Which types of cubic operator raise the lower bound

Example 1: gallane with the three bonds at Ga each 32° out of plane, in 6-311G

Gallane (GaH₃, SMILES [GaH3]), with the three bonds at Ga each 32° out of plane. Its nuclei are fixed at these points, in Å:
Ga 0 −0.073 0
H2 −0.664 0.757 −1.151
H3 −0.664 0.757 1.151
H4 1.329 0.757 0
We keep 6 electrons in 34 localized RHF/6-311G orbitals, and freeze 28 core electrons. Filled in Hartree–Fock: 1 = σ(Ga–H2), 2 = σ(Ga–H3), 3 = σ(Ga–H4). Empty: 4 = py(Ga), 5 = σ*(Ga–H2), 6 = σ*(Ga–H3), 7 = σ*(Ga–H4). Outer (empty, and beyond the valence shells): 8–28 = s, s′, s′′, s′′′, px, py, pz, px′, py′, pz′, px′′, py′′, pz′′, px′′′, py′′′, pz′′′, dxy, dyz, dz², dxz, dx²−y² on Ga; 29–30 = s, s′ on H2; 31–32 = s, s′ on H3; 33–34 = s, s′ on H4.

H is the Hamiltonian in these orbitals, defined by its integrals rounded to doubles, and E₀ is its lowest singlet energy, in this finite basis and not the continuum. Energies are in millihartree, measured from the Hartree–Fock energy, rounded to −1924.81187 hartree. Hartree–Fock means the solution that our iterations reach, which need not be the lowest. Bounds are proved, rounding errors included, and other numbers are only computed. The bounds are rounded outwards, and the windows between them come from the printed numbers, as do percentages. A solve can stop short of its optimum, usually by under 0.1 millihartree, so two solves of the same program can differ slightly.

A lower bound L comes from a semidefinite program that writes H − L as a sum of squares, plus terms that vanish at this electron number and spin. The P, Q and G conditions supply the squares O†O in which O is a sum of terms a_p a_q (P), of terms a†_p a†_q (Q), or of terms a†_p a_q and a constant (G). The T2′ condition supplies (C + u)†(C + u) + (C + v)(C + v)†, whose three-body parts cancel. Here C is a sum of cubic terms a†_p a_q a_r, and u and v are sums of single annihilators. We use the doublet part of T2′, in which C has spin ½ and is a sum of terms E_pq a_r, where E_pq = a†_p↑ a_q↑ + a†_p↓ a_q↓. The dual program minimizes the energy over one- and two-electron density matrices that give the vanishing terms a zero mean and no allowed square a negative one. No real state need have these relaxed density matrices. A square's mean is a quadratic form in its coefficients, so each condition says that this form's matrix has no negative eigenvalue. To write it, we normal-order the terms with respect to Hartree–Fock, and count distinct products of spin-orbital operators as orthonormal.

An upper bound comes from a trial state, for which we try two or more choices of orbitals and starting point, suggested by a rough solve with T2′, and keep the most promising. Apart from the bound, we compute the state's second-order perturbation correction, from a random sample of its terms if there are too many to sum.

A selected-CI trial state of about 500,000 determinants in natural orbitals gives E₀ ≤ −79.49, and second-order perturbation theory would lower its energy by less than 0.01. P, Q and G give E₀ ≥ −88.45, so the window between the bounds is 8.96 wide.

The whole T2′ matrix has rows for 34³ = 39304 index triples pqr. It gives E₀ ≥ −79.81, a window of 0.32. We now build it up by type, with u and v ranging over all orbitals. We sort the orbitals into classes: f = 1–3 (filled); e = 4–7 (empty valence); o = 8–34 (outer). A pattern such as o†fo stands for the terms a†_p a_q a_r with p in o, one of q and r in f and the other in o. Each round tries adding each of several patterns, and keeps the one that gains most per new triple. We stop after 11 rounds, or sooner if we have 94% of the whole matrix's gain or fewer than three candidates.

Before trying a change, we find the lowest and the fifth-lowest eigenvalue of the enlarged T2′ matrix at the present relaxed density matrices, in thousandths. A negative eigenvalue is a violation, and any above −0.05 is shown as 0.

We consider the patterns with a class for every index. A round's candidates are those that hold under 45% of all triples and would add something, counting as one any that would add the same triples. If that makes 20 or more, we cut them down to those that would add at least 10% to our triples, or at least 2% of all triples. If there are more than twelve candidates, we make a quick estimate of the lowest eigenvalue with each, and try the seven with the lowest ratio of that to (new triples)^0.6, and four others at random.

Round 1. We try 11 of the 17 candidates.
pattern | new triples | lowest eigenvalue | fifth
f†ff | 27 | −1.5 | 0
f†fe | 72 | −1.9 | 0
f†ee | 48 | −1.1 | 0
f†eo | 648 | 0 | 0
e†ff | 36 | −2.8 | 0
e†fe | 96 | −2.2 | −1.1
e†fo | 648 | 0 | 0
e†ee | 64 | −0.5 | 0
e†oo | 2916 | 0 | 0
o†ff | 243 | 0 | 0
o†fe | 648 | 0 | 0
Gains (here and below, from the unrounded bounds), largest first: e†ff 0.72, e†fe 0.21, f†fe 0.08, f†ff 0.02, o†ff 0.01, f†ee 0.00, f†eo 0.00, e†fo 0.00, e†ee 0.00, e†oo 0.00, o†fe 0.00.
We add e†ff, which makes 36 triples and gives E₀ ≥ −87.73, a window of 8.24.

Round 2, with e†ff. We try 11 of the 16 candidates.
pattern | new triples | lowest eigenvalue | fifth
f†ff | 27 | −1.9 | 0
f†fe | 72 | −2.5 | −1.3
f†ee | 48 | −0.1 | 0
f†oo | 2187 | 0 | 0
e†fe | 96 | −2.1 | −0.8
e†ee | 64 | −3.4 | −0.3
e†eo | 864 | −0.4 | 0
o†ff | 243 | −1.5 | −0.1
o†fe | 648 | −0.4 | 0
o†ee | 432 | −0.9 | 0
o†eo | 5832 | −0.7 | 0
Gains, largest first: o†ff 1.1, f†fe 0.59, o†eo 0.53, e†fe 0.52, o†ee 0.48, e†ee 0.42, f†ff 0.38, o†fe 0.17, e†eo 0.12, f†ee 0.02, f†oo 0.00.
We add f†ff, which makes 63 triples and gives E₀ ≥ −87.35, a window of 7.86.

Round 3, with e†ff and f†ff. We try 11 of the 15 candidates.
pattern | new triples | lowest eigenvalue | fifth
f†fe | 72 | −3.3 | −1.2
f†fo | 486 | −0.4 | 0
f†ee | 48 | −4.5 | 0
f†eo | 648 | −2.1 | 0
f†oo | 2187 | −0.4 | 0
e†fe | 96 | −3.9 | −1.7
e†ee | 64 | −2.9 | −0.5
o†ff | 243 | −1.6 | −0.2
o†fe | 648 | −1.9 | 0
o†ee | 432 | −0.9 | 0
o†eo | 5832 | −0.8 | −0.1
Gains, largest first: o†ff 1.4, e†fe 0.88, o†eo 0.69, f†fe 0.64, o†ee 0.59, e†ee 0.40, o†fe 0.35, f†ee 0.24, f†fo 0.14, f†eo 0.09, f†oo 0.02.
We add e†fe, which makes 159 triples and gives E₀ ≥ −86.47, a window of 6.98.

Round 4, with e†ff, f†ff and e†fe. We try 11 of the 14 candidates.
pattern | new triples | lowest eigenvalue | fifth
f†fe | 72 | −2.0 | −0.7
f†fo | 486 | −0.4 | 0
f†ee | 48 | −2.4 | −1.0
f†eo | 648 | −2.1 | −0.2
f†oo | 2187 | −1.2 | 0
e†fo | 648 | −1.7 | −0.6
e†ee | 64 | −1.6 | −0.2
o†ff | 243 | −1.6 | −0.4
o†fe | 648 | −1.4 | −0.6
o†fo | 4374 | −1.3 | −0.3
o†ee | 432 | −0.8 | −0.2
Gains, largest first: o†ff 1.8, o†fo 0.79, o†ee 0.67, o†fe 0.51, f†fe 0.49, e†fo 0.44, f†ee 0.40, f†eo 0.36, e†ee 0.29, f†oo 0.20, f†fo 0.16.
We add f†ee, which makes 207 triples and gives E₀ ≥ −86.07, a window of 6.58.

Round 5, with e†ff, f†ff, e†fe and f†ee. We try 11 of the 13 candidates.
pattern | new triples | lowest eigenvalue | fifth
f†fe | 72 | −1.7 | −0.6
f†eo | 648 | −3.3 | −0.5
f†oo | 2187 | −1.8 | −0.1
e†fo | 648 | −2.4 | −0.6
e†ee | 64 | −0.5 | −0.2
e†eo | 864 | −0.5 | −0.1
e†oo | 2916 | 0 | 0
o†ff | 243 | −1.6 | −0.4
o†fe | 648 | −1.4 | −0.7
o†ee | 432 | −0.7 | −0.2
o†eo | 5832 | −0.9 | −0.3
Gains, largest first: o†ff 1.8, o†eo 0.92, o†ee 0.62, f†eo 0.61, e†fo 0.60, o†fe 0.56, f†fe 0.38, f†oo 0.32, e†ee 0.21, e†eo 0.13, e†oo 0.02.
We add o†ff, which makes 450 triples and gives E₀ ≥ −84.22, a window of 4.73.

Round 6, with e†ff, f†ff, e†fe, f†ee and o†ff.
pattern | new triples | lowest eigenvalue | fifth
f†fe | 72 | −1.7 | −0.4
f†fo | 486 | −0.3 | −0.1
f†eo | 648 | −2.5 | −0.2
f†oo | 2187 | −1.8 | −0.1
e†fo | 648 | −2.1 | −0.4
e†ee | 64 | −0.9 | −0.3
e†eo | 864 | −0.4 | −0.1
e†oo | 2916 | −0.1 | 0
o†fe | 648 | −1.0 | −0.4
o†fo | 4374 | −1.7 | −0.4
o†ee | 432 | −0.5 | −0.1
o†eo | 5832 | −0.5 | −0.3
Gains, largest first: o†fo 1.3, o†fe 0.73, e†fo 0.60, f†fe 0.58, f†eo 0.49, o†eo 0.47, f†oo 0.41, e†ee 0.33, o†ee 0.28, e†eo 0.27, f†fo 0.18, e†oo 0.05.
We add f†fe, which makes 522 triples and gives E₀ ≥ −83.64, a window of 4.15.

Round 7, with e†ff, f†ff, e†fe, f†ee, o†ff and f†fe.
pattern | new triples | lowest eigenvalue | fifth
f†fo | 486 | −0.3 | 0
f†eo | 648 | −2.4 | −0.1
f†oo | 2187 | −1.7 | −0.1
e†fo | 648 | −1.7 | −0.2
e†ee | 64 | −0.5 | −0.1
e†eo | 864 | −0.3 | −0.1
e†oo | 2916 | −0.1 | 0
o†fe | 648 | −0.8 | −0.3
o†fo | 4374 | −1.7 | −0.4
o†ee | 432 | −0.3 | −0.1
o†eo | 5832 | −0.4 | −0.3
Gains, largest first: o†fo 1.4, o†fe 0.77, e†fo 0.55, o†eo 0.48, f†eo 0.43, f†oo 0.42, e†ee 0.22, o†ee 0.21, e†eo 0.19, f†fo 0.13, e†oo 0.09.
We add e†ee, which makes 586 triples and gives E₀ ≥ −83.43, a window of 3.94.

Round 8, with e†ff, f†ff, e†fe, f†ee, o†ff, f†fe and e†ee.
pattern | new triples | lowest eigenvalue | fifth
f†fo | 486 | −0.3 | 0
f†eo | 648 | −2.3 | 0
f†oo | 2187 | −1.7 | −0.1
e†fo | 648 | −1.7 | −0.3
e†eo | 864 | −0.4 | 0
e†oo | 2916 | −0.1 | 0
o†fe | 648 | −0.8 | −0.3
o†fo | 4374 | −1.7 | −0.4
o†ee | 432 | −0.2 | −0.1
o†eo | 5832 | −0.5 | −0.4
Gains, largest first: o†fo 1.3, o†fe 0.78, e†fo 0.54, o†eo 0.50, f†eo 0.44, f†oo 0.41, e†eo 0.15, o†ee 0.15, f†fo 0.12, e†oo 0.09.
We add o†fe, which makes 1234 triples and gives E₀ ≥ −82.64, a window of 3.15.

Round 9, with e†ff, f†ff, e†fe, f†ee, o†ff, f†fe, e†ee and o†fe.
pattern | new triples | lowest eigenvalue | fifth
f†fo | 486 | −0.1 | 0
f†eo | 648 | −1.6 | 0
f†oo | 2187 | −1.5 | −0.1
e†fo | 648 | −1.4 | −0.3
e†eo | 864 | −0.2 | 0
e†oo | 2916 | −0.1 | 0
o†fo | 4374 | −1.5 | −0.4
o†ee | 432 | −0.2 | −0.1
o†eo | 5832 | −0.4 | −0.3
Gains, largest first: o†fo 1.2, e†fo 0.57, o†eo 0.48, f†oo 0.47, f†eo 0.39, o†ee 0.17, e†eo 0.15, f†fo 0.12, e†oo 0.10.
We add e†fo, which makes 1882 triples and gives E₀ ≥ −82.08, a window of 2.59.

Round 10, with e†ff, f†ff, e†fe, f†ee, o†ff, f†fe, e†ee, o†fe and e†fo.
pattern | new triples | lowest eigenvalue | fifth
f†fo | 486 | −0.1 | 0
f†eo | 648 | −0.6 | 0
f†oo | 2187 | −1.6 | 0
e†eo | 864 | −0.1 | 0
e†oo | 2916 | −0.2 | 0
o†fo | 4374 | −1.4 | −0.3
o†ee | 432 | −0.1 | −0.1
o†eo | 5832 | −0.4 | −0.2
Gains, largest first: o†fo 1.2, f†oo 0.68, o†eo 0.43, f†eo 0.24, e†eo 0.13, f†fo 0.12, o†ee 0.12, e†oo 0.11.
We add f†eo, which makes 2530 triples and gives E₀ ≥ −81.84, a window of 2.35.

Round 11, with e†ff, f†ff, e†fe, f†ee, o†ff, f†fe, e†ee, o†fe, e†fo and f†eo.
pattern | new triples | lowest eigenvalue | fifth
f†fo | 486 | −0.1 | 0
f†oo | 2187 | −2.2 | 0
e†eo | 864 | −0.1 | 0
e†oo | 2916 | −0.2 | 0
o†fo | 4374 | −1.5 | −0.4
o†ee | 432 | −0.1 | −0.1
o†eo | 5832 | −0.5 | −0.2
Gains, largest first: o†fo 1.3, f†oo 0.96, o†eo 0.41, o†ee 0.13, e†eo 0.12, e†oo 0.12, f†fo 0.10.
We add f†oo, which makes 4717 triples and gives E₀ ≥ −80.88, a window of 1.39.

So 12% of the triples gain 7.57 of the possible 8.64, or 88%.

Example 2: cycloheptatriene with its C4–H11 bond stretched to 1.25 Å, in the valence orbitals of 6-31G

The definitions and methods carry over from above, with every symbol now referring to this example.

Cycloheptatriene (C₇H₈, SMILES C1=CC=CC=CC1, with its heavy atoms numbered from the left), with its C4–H11 bond stretched from 1.08 to 1.25 Å. Its nuclei are fixed at these points, in Å:
C1 0.209 1.085 1.069
C2 0.296 1.518 −0.194
C3 −0.197 0.805 −1.339
C4 −0.195 −0.54 −1.464
C5 0.301 −1.452 −0.472
C6 0.213 −1.261 0.85
C7 −0.588 −0.132 1.417
H8 0.71 1.612 1.869
H9 0.79 2.46 −0.4
H10 −0.458 1.404 −2.202
H11 −0.495 −1.036 −2.572
H12 0.797 −2.338 −0.849
H13 0.716 −1.925 1.538
H14 −0.723 −0.232 2.492
H15 −1.565 −0.087 0.927
We keep 36 electrons in 36 localized RHF/6-31G valence orbitals, freeze 14 core electrons and leave out everything beyond the span of the intrinsic atomic orbitals (built on a minimal ANO-RCC basis). Filled in Hartree–Fock: 1 = σ(C1–C2), 2 = π(C1–C2), 3 = σ(C1–C7), 4 = σ(C1–H8), 5 = σ(C2–C3), 6 = σ(C2–H9), 7 = σ(C3–C4), 8 = π(C3–C4), 9 = σ(C3–H10), 10 = σ(C4–C5), 11 = σ(C4–H11), 12 = σ(C5–C6), 13 = π(C5–C6), 14 = σ(C5–H12), 15 = σ(C6–C7), 16 = σ(C6–H13), 17 = σ(C7–H14), 18 = σ(C7–H15). Empty: 19 = σ*(C1–C2), 20 = π*(C1–C2), 21 = σ*(C1–C7), 22 = σ*(C1–H8), 23 = σ*(C2–C3), 24 = σ*(C2–H9), 25 = σ*(C3–C4), 26 = π*(C3–C4), 27 = σ*(C3–H10), 28 = σ*(C4–C5), 29 = σ*(C4–H11), 30 = σ*(C5–C6), 31 = π*(C5–C6), 32 = σ*(C5–H12), 33 = σ*(C6–C7), 34 = σ*(C6–H13), 35 = σ*(C7–H14), 36 = σ*(C7–H15).

Energies are in millihartree, measured from the Hartree–Fock energy, rounded to −269.56491 hartree.

A selected-CI trial state of about 500,000 determinants in localized orbitals gives E₀ ≤ −458.5, and second-order perturbation theory would lower its energy by 13.9. P, Q and G give E₀ ≥ −685.0, so the window between the bounds is 226.5 wide.

The whole T2′ matrix has rows for 36³ = 46656 index triples pqr. It gives E₀ ≥ −481.2, a window of 22.7. We now build it up by type, with u and v ranging over all orbitals. We sort the orbitals into classes: b = 4, 6, 9, 11, 14, 16–18 (filled bonds to H); B = 22, 24, 27, 29, 32, 34–36 (empty antibonds to H); f = 1–3, 5, 7, 8, 10, 12, 13, 15 (other filled); e = 19–21, 23, 25, 26, 28, 30, 31, 33 (other empty). A pattern such as e†be stands for the terms a†_p a_q a_r with p in e, one of q and r in b and the other in e, and ∗ is any orbital. Each round tries adding each of several patterns, and keeps the one that gains most.

We consider the patterns with at most one ∗. If there are more than twelve candidates, we make a quick estimate of the lowest eigenvalue with each, and try the seven with the lowest estimates, and four others at random.

Round 1. We try 11 of the 66 candidates.
pattern | new triples | lowest eigenvalue | fifth
b†e∗ | 4960 | −6.3 | −5.3
B†ff | 800 | 0 | 0
f†BB | 640 | 0 | 0
f†B∗ | 5120 | −6.2 | −4.2
f†f∗ | 6200 | −18.0 | −11.7
f†e∗ | 6200 | −22.3 | −17.1
e†f∗ | 6200 | −32.0 | −17.4
e†e∗ | 6200 | −16.0 | −12.4
∗†ff | 3600 | −16.8 | −10.8
∗†fe | 7200 | −17.7 | −13.8
∗†ee | 3600 | −17.3 | −10.4
Gains (here and below, from the unrounded bounds), largest first: f†e∗ 31.9, e†f∗ 30.1, ∗†fe 24.1, f†f∗ 16.4, e†e∗ 15.5, ∗†ff 9.8, ∗†ee 9.0, b†e∗ 2.5, f†B∗ 1.5, B†ff 0.00, f†BB 0.00.
We add f†e∗, which makes 6200 triples and gives E₀ ≥ −653.1, a window of 194.6.

Round 2, with f†e∗. We try 11 of the 57 candidates.
pattern | new triples | lowest eigenvalue | fifth
b†B∗ | 4096 | −24.1 | −17.8
b†e∗ | 4960 | −19.8 | −13.8
B†bf | 1280 | −6.3 | −3.0
B†be | 1280 | −4.6 | −3.4
f†BB | 640 | −9.0 | −5.9
f†f∗ | 4200 | −22.5 | −14.8
e†bf | 1600 | −9.7 | −6.6
e†f∗ | 6200 | −28.8 | −17.9
e†e∗ | 6200 | −20.6 | −14.9
∗†BB | 2304 | −22.0 | −16.1
∗†ff | 3600 | −19.4 | −12.9
Gains, largest first: b†B∗ 45.4, e†f∗ 41.6, ∗†BB 36.9, b†e∗ 34.8, e†e∗ 33.5, ∗†ff 24.8, f†f∗ 22.2, e†bf 11.0, B†bf 7.7, f†BB 5.5, B†be 4.3.
We add b†B∗, which makes 10296 triples and gives E₀ ≥ −607.8, a window of 149.3.

Round 3, with f†e∗ and b†B∗. We try 11 of the 45 candidates.
pattern | new triples | lowest eigenvalue | fifth
B†f∗ | 4960 | −12.4 | −10.3
f†B∗ | 3520 | −15.6 | −12.9
f†ff | 1000 | −17.6 | −7.7
f†f∗ | 4200 | −25.1 | −13.8
e†bB | 1280 | −5.9 | −4.7
e†b∗ | 5120 | −13.1 | −10.3
e†B∗ | 5120 | −11.3 | −8.3
e†f∗ | 6200 | −23.9 | −14.3
e†e∗ | 6200 | −22.1 | −15.8
∗†Bf | 4480 | −16.2 | −12.4
∗†ff | 3600 | −19.8 | −13.5
Gains, largest first: e†e∗ 43.2, e†f∗ 36.7, ∗†ff 31.5, e†b∗ 31.4, B†f∗ 27.1, e†B∗ 25.5, f†f∗ 23.0, f†B∗ 21.2, ∗†Bf 18.5, f†ff 10.3, e†bB 7.0.
We add e†e∗, which makes 16496 triples and gives E₀ ≥ −564.6, a window of 106.1.

Round 4, with f†e∗, b†B∗ and e†e∗. We try 11 of the 39 candidates.
pattern | new triples | lowest eigenvalue | fifth
b†fe | 1600 | −3.8 | −3.0
b†e∗ | 3680 | −7.3 | −5.5
B†b∗ | 4096 | −5.1 | −3.7
B†f∗ | 4960 | −8.3 | −5.6
B†e∗ | 4960 | −7.3 | −5.1
f†B∗ | 3520 | −9.6 | −6.9
f†ff | 1000 | −3.9 | −2.8
f†f∗ | 4200 | −9.0 | −6.6
∗†bB | 3584 | −5.6 | −4.4
∗†BB | 1792 | −8.2 | −5.2
∗†ff | 3600 | −8.0 | −5.6
Gains, largest first: b†e∗ 23.9, ∗†ff 21.7, f†B∗ 21.1, B†f∗ 19.5, ∗†BB 19.0, B†e∗ 14.6, B†b∗ 13.4, f†f∗ 13.3, ∗†bB 11.9, b†fe 5.1, f†ff 4.7.
We add b†e∗, which makes 20176 triples and gives E₀ ≥ −540.7, a window of 82.2.

Round 5, with f†e∗, b†B∗, e†e∗ and b†e∗. We try 11 of the 33 candidates.
pattern | new triples | lowest eigenvalue | fifth
b†bf | 1280 | −3.0 | −2.3
B†b∗ | 4096 | −4.6 | −3.0
B†B∗ | 4096 | −6.1 | −4.6
B†fe | 1600 | −2.1 | −1.6
B†f∗ | 4960 | −6.9 | −5.3
f†B∗ | 3520 | −8.8 | −6.4
f†f∗ | 4200 | −7.2 | −5.4
∗†bf | 5760 | −4.5 | −3.8
∗†BB | 1792 | −7.3 | −4.6
∗†Bf | 4480 | −6.6 | −5.1
∗†ff | 3600 | −7.2 | −5.0
Gains, largest first: B†B∗ 18.6, ∗†ff 17.8, f†B∗ 17.7, B†f∗ 17.4, ∗†BB 17.1, ∗†Bf 13.7, f†f∗ 12.6, B†b∗ 10.4, ∗†bf 10.0, B†fe 4.0, b†bf 2.5.
We add B†B∗, which makes 24272 triples and gives E₀ ≥ −522.1, a window of 63.6.

Round 6, with f†e∗, b†B∗, e†e∗, b†e∗ and B†B∗. We try 11 of the 29 candidates.
pattern | new triples | lowest eigenvalue | fifth
b†f∗ | 2080 | −3.3 | −1.8
B†f∗ | 3680 | −3.1 | −2.1
f†Bf | 1600 | −2.6 | −2.0
f†B∗ | 3520 | −4.7 | −3.6
f†f∗ | 4200 | −5.1 | −3.5
e†Bf | 1600 | −1.2 | −1.0
e†ff | 1000 | −1.9 | −0.8
e†f∗ | 4200 | −3.8 | −2.6
∗†bB | 2560 | −2.1 | −1.7
∗†bf | 5760 | −3.8 | −2.3
∗†ff | 3600 | −3.9 | −2.9
Gains, largest first: ∗†ff 12.4, e†f∗ 11.6, f†B∗ 9.2, ∗†bf 8.2, B†f∗ 8.0, f†f∗ 6.8, e†ff 5.1, f†Bf 3.3, ∗†bB 2.8, b†f∗ 2.2, e†Bf 2.2.
We add ∗†ff, which makes 27872 triples and gives E₀ ≥ −509.8, a window of 51.3.

Round 7, with f†e∗, b†B∗, e†e∗, b†e∗, B†B∗ and ∗†ff. We try 11 of the 25 candidates.
pattern | new triples | lowest eigenvalue | fifth
b†bf | 1280 | −2.3 | −1.3
b†b∗ | 1792 | −2.5 | −1.4
B†b∗ | 3072 | −1.5 | −1.1
B†fe | 1600 | −2.2 | −1.8
B†f∗ | 2880 | −2.6 | −2.1
B†e∗ | 3680 | −2.8 | −2.3
f†Bf | 1600 | −0.4 | −0.3
f†B∗ | 3520 | −1.1 | −0.7
e†bB | 1280 | −1.5 | −0.9
e†b∗ | 3520 | −2.2 | −1.7
e†B∗ | 3520 | −2.5 | −1.9
Gains, largest first: e†b∗ 7.7, B†b∗ 7.6, f†B∗ 6.1, B†f∗ 5.8, e†B∗ 5.1, B†e∗ 4.9, b†b∗ 2.6, f†Bf 1.8, b†bf 1.7, B†fe 1.4, e†bB 1.2.
We add e†b∗, which makes 31392 triples and gives E₀ ≥ −502.1, a window of 43.6.

Round 8, with f†e∗, b†B∗, e†e∗, b†e∗, B†B∗, ∗†ff and e†b∗. We try 11 of the 20 candidates.
pattern | new triples | lowest eigenvalue | fifth
b†b∗ | 1792 | −2.1 | −1.2
B†bf | 1280 | −1.3 | −0.9
B†b∗ | 3072 | −1.9 | −1.4
B†fe | 1600 | −2.2 | −1.7
B†f∗ | 2880 | −2.5 | −1.9
B†e∗ | 3680 | −2.7 | −2.0
f†bB | 1280 | −0.1 | −0.1
f†Bf | 1600 | −0.4 | −0.2
e†B∗ | 2240 | −1.8 | −1.3
∗†BB | 1280 | −1.4 | −1.0
∗†Bf | 3200 | −1.8 | −1.3
Gains, largest first: B†b∗ 10.0, B†f∗ 6.9, B†bf 5.9, B†e∗ 4.1, ∗†BB 4.1, ∗†Bf 3.7, e†B∗ 3.4, b†b∗ 2.2, f†Bf 1.7, B†fe 1.1, f†bB 0.86.
We add B†b∗, which makes 34464 triples and gives E₀ ≥ −492.1, a window of 33.6.

So 74% of the triples gain 192.9 of the possible 203.8, or 95%.

Example 3: TiH₄²⁻ with its Ti–H5 bond stretched to 2.75 Å (singlet), in 6-31G*

The definitions and methods carry over from above, with every symbol now referring to this example.

TiH₄²⁻, tetrahedral at the metal, with its Ti–H5 bond stretched from 1.73 to 2.75 Å. Its nuclei are fixed at these points, in Å:
Ti 0 0.039 0
H2 0.816 0.616 1.413
H3 −1.631 0.616 0
H4 0.816 0.616 −1.413
H5 0 −2.711 0
We keep 10 electrons in 33 localized RHF/6-31G* orbitals, and freeze 18 core electrons. Filled in Hartree–Fock: 1 = d(Ti), 2 = σ(Ti–H2), 3 = σ(Ti–H3), 4 = σ(Ti–H4), 5 = s(H5). Empty: 6 = d′(Ti), 7 = d′′(Ti), 8 = d′′′(Ti), 9 = d′′′′(Ti), 10 = σ*(Ti–H3). Outer (empty, and beyond the valence shells): 11–29 = s, px, py, pz, px′, py′, pz′, dxy, dyz, dz², dxz, dx²−y², f−3, f−2, f−1, f+0, f+1, f+2, f+3 on Ti; 30 = s on H2; 31 = s on H3; 32 = s on H4; 33 = s on H5.

Energies are in millihartree, measured from the Hartree–Fock energy, rounded to −850.32015 hartree.

A selected-CI trial state of about 1 million determinants in natural orbitals gives E₀ ≤ −154.0, and second-order perturbation theory would lower its energy by 2.6. P, Q and G give E₀ ≥ −221.8, so the window between the bounds is 67.8 wide.

The whole T2′ matrix has rows for 33³ = 35937 index triples pqr. It gives E₀ ≥ −165.5, a window of 11.5. We now build it up by type, with u and v ranging over all orbitals. We sort the orbitals into classes: c = 1, 8, 9, 17 (most correlated, with an occupation in the trial state more than 0.2 from Hartree–Fock's); f = 2–5 (other filled); e = 6, 7, 10–16, 18–33 (other empty). A pattern such as e†ce stands for the terms a†_p a_q a_r with p in e, one of q and r in c and the other in e, and ∗ is any orbital. Each round tries adding each of several patterns, and keeps the one that gains most.

We consider the patterns with at most one ∗. If there are more than twelve candidates, we make a quick estimate of the lowest eigenvalue with each, and try the seven with the lowest estimates, and four others at random.

Round 1. We try 11 of the 31 candidates.
pattern | new triples | lowest eigenvalue | fifth
c†ce | 800 | 0 | 0
c†ff | 64 | 0 | 0
f†ce | 800 | 0 | 0
f†c∗ | 992 | −11.9 | −3.8
f†f∗ | 992 | −13.6 | −7.7
f†e∗ | 4100 | −17.4 | −6.8
e†cc | 400 | 0 | 0
e†f∗ | 6200 | −12.7 | −6.5
∗†cf | 1056 | −12.9 | −6.2
∗†ff | 528 | −9.5 | −4.9
∗†fe | 6600 | −10.7 | −6.3
Gains (here and below, from the unrounded bounds), largest first: e†f∗ 4.3, ∗†fe 2.8, f†e∗ 0.95, f†f∗ 0.76, ∗†cf 0.45, ∗†ff 0.43, f†c∗ 0.21, c†ce 0.00, c†ff 0.00, f†ce 0.00, e†cc 0.00.
We add e†f∗, which makes 6200 triples and gives E₀ ≥ −217.5, a window of 63.5.

Round 2, with e†f∗. We try 11 of the 17 candidates.
pattern | new triples | lowest eigenvalue | fifth
c†c∗ | 992 | −17.3 | −9.7
c†fe | 800 | −7.9 | −2.9
c†f∗ | 992 | −17.6 | −7.8
c†ee | 2500 | −2.8 | −1.2
c†e∗ | 4100 | −13.9 | −8.4
f†c∗ | 992 | −17.7 | −12.1
f†fe | 800 | −8.7 | −4.1
f†f∗ | 992 | −20.6 | −17.1
f†e∗ | 4100 | −24.1 | −11.2
e†ee | 15625 | −11.2 | −3.6
∗†ce | 6600 | −18.9 | −13.5
Gains, largest first: ∗†ce 12.7, c†f∗ 10.9, c†c∗ 8.1, c†e∗ 7.5, f†f∗ 6.8, f†e∗ 6.4, e†ee 6.2, f†c∗ 4.3, c†fe 3.2, f†fe 2.4, c†ee 1.1.
We add ∗†ce, which makes 12800 triples and gives E₀ ≥ −204.8, a window of 50.8.

Round 3, with e†f∗ and ∗†ce.
pattern | new triples | lowest eigenvalue | fifth
c†fe | 800 | −5.6 | −2.3
c†f∗ | 992 | −15.5 | −6.9
c†ee | 2500 | −3.0 | −0.8
c†e∗ | 3300 | −6.9 | −3.9
f†fe | 800 | −11.8 | −5.4
f†f∗ | 992 | −23.0 | −16.2
f†ee | 2500 | −11.6 | −1.6
f†e∗ | 3300 | −14.5 | −9.0
e†ee | 15625 | −10.9 | −4.4
∗†fe | 1600 | −13.3 | −7.3
Gains, largest first: c†f∗ 13.0, f†f∗ 9.9, ∗†fe 7.4, e†ee 6.6, f†e∗ 6.5, c†e∗ 6.2, c†fe 4.1, f†ee 3.7, f†fe 3.5, c†ee 2.0.
We add c†f∗, which makes 13792 triples and gives E₀ ≥ −191.8, a window of 37.8.

Round 4, with e†f∗, ∗†ce and c†f∗. We try 11 of the 13 candidates.
pattern | new triples | lowest eigenvalue | fifth
c†cc | 64 | −6.5 | −1.4
c†ee | 2500 | −2.2 | −0.8
f†cc | 64 | −4.8 | −0.2
f†c∗ | 192 | −7.1 | −3.2
f†fe | 800 | −10.6 | −3.1
f†f∗ | 992 | −14.7 | −11.1
f†ee | 2500 | −9.2 | −1.3
f†e∗ | 3300 | −13.3 | −6.8
e†cc | 400 | −7.6 | −1.8
e†ee | 15625 | −10.8 | −3.5
∗†cc | 528 | −13.0 | −6.4
Gains, largest first: ∗†cc 10.3, e†ee 8.5, f†f∗ 6.9, f†e∗ 6.2, f†c∗ 4.1, e†cc 4.1, f†ee 3.7, f†fe 3.1, c†cc 3.0, c†ee 2.0, f†cc 1.6.
We add ∗†cc, which makes 14320 triples and gives E₀ ≥ −181.4, a window of 27.4.

Round 5, with e†f∗, ∗†ce, c†f∗ and ∗†cc.
pattern | new triples | lowest eigenvalue | fifth
c†ee | 2500 | −3.6 | −0.7
f†cf | 128 | −2.5 | −0.8
f†ff | 64 | −5.9 | −1.6
f†fe | 800 | −6.1 | −2.2
f†f∗ | 992 | −11.5 | −6.5
f†ee | 2500 | −9.2 | −1.2
f†e∗ | 3300 | −13.0 | −6.2
e†ee | 15625 | −9.6 | −3.2
Gains, largest first: e†ee 6.7, f†e∗ 6.1, f†f∗ 4.9, f†ee 3.6, f†fe 2.9, c†ee 2.0, f†ff 1.4, f†cf 1.1.
We add e†ee, which makes 29945 triples and gives E₀ ≥ −174.7, a window of 20.7.

Round 6, with e†f∗, ∗†ce, c†f∗, ∗†cc and e†ee.
pattern | new triples | lowest eigenvalue | fifth
c†ee | 2500 | −2.0 | −0.4
f†cf | 128 | −2.2 | −0.6
f†ff | 64 | −3.2 | −0.9
f†fe | 800 | −2.2 | −1.1
f†f∗ | 992 | −6.3 | −2.2
f†ee | 2500 | −5.4 | −0.3
f†e∗ | 3300 | −7.4 | −1.6
Gains, largest first: f†e∗ 4.7, f†f∗ 3.8, f†ee 2.7, c†ee 1.9, f†fe 1.9, f†ff 1.5, f†cf 1.2.
We add f†e∗, which makes 33245 triples and gives E₀ ≥ −170.0, a window of 16.0.

Round 7, with e†f∗, ∗†ce, c†f∗, ∗†cc, e†ee and f†e∗.
pattern | new triples | lowest eigenvalue | fifth
c†ee | 2500 | −2.5 | −0.7
f†cf | 128 | −2.8 | −0.8
f†ff | 64 | −1.5 | −0.4
f†f∗ | 192 | −3.7 | −1.5
Gains, largest first: c†ee 2.6, f†f∗ 2.3, f†cf 1.2, f†ff 1.2.
We add c†ee, which makes 35745 triples and gives E₀ ≥ −167.4, a window of 13.4.

So 99% of the triples gain 54.4 of the possible 56.3, or 97%.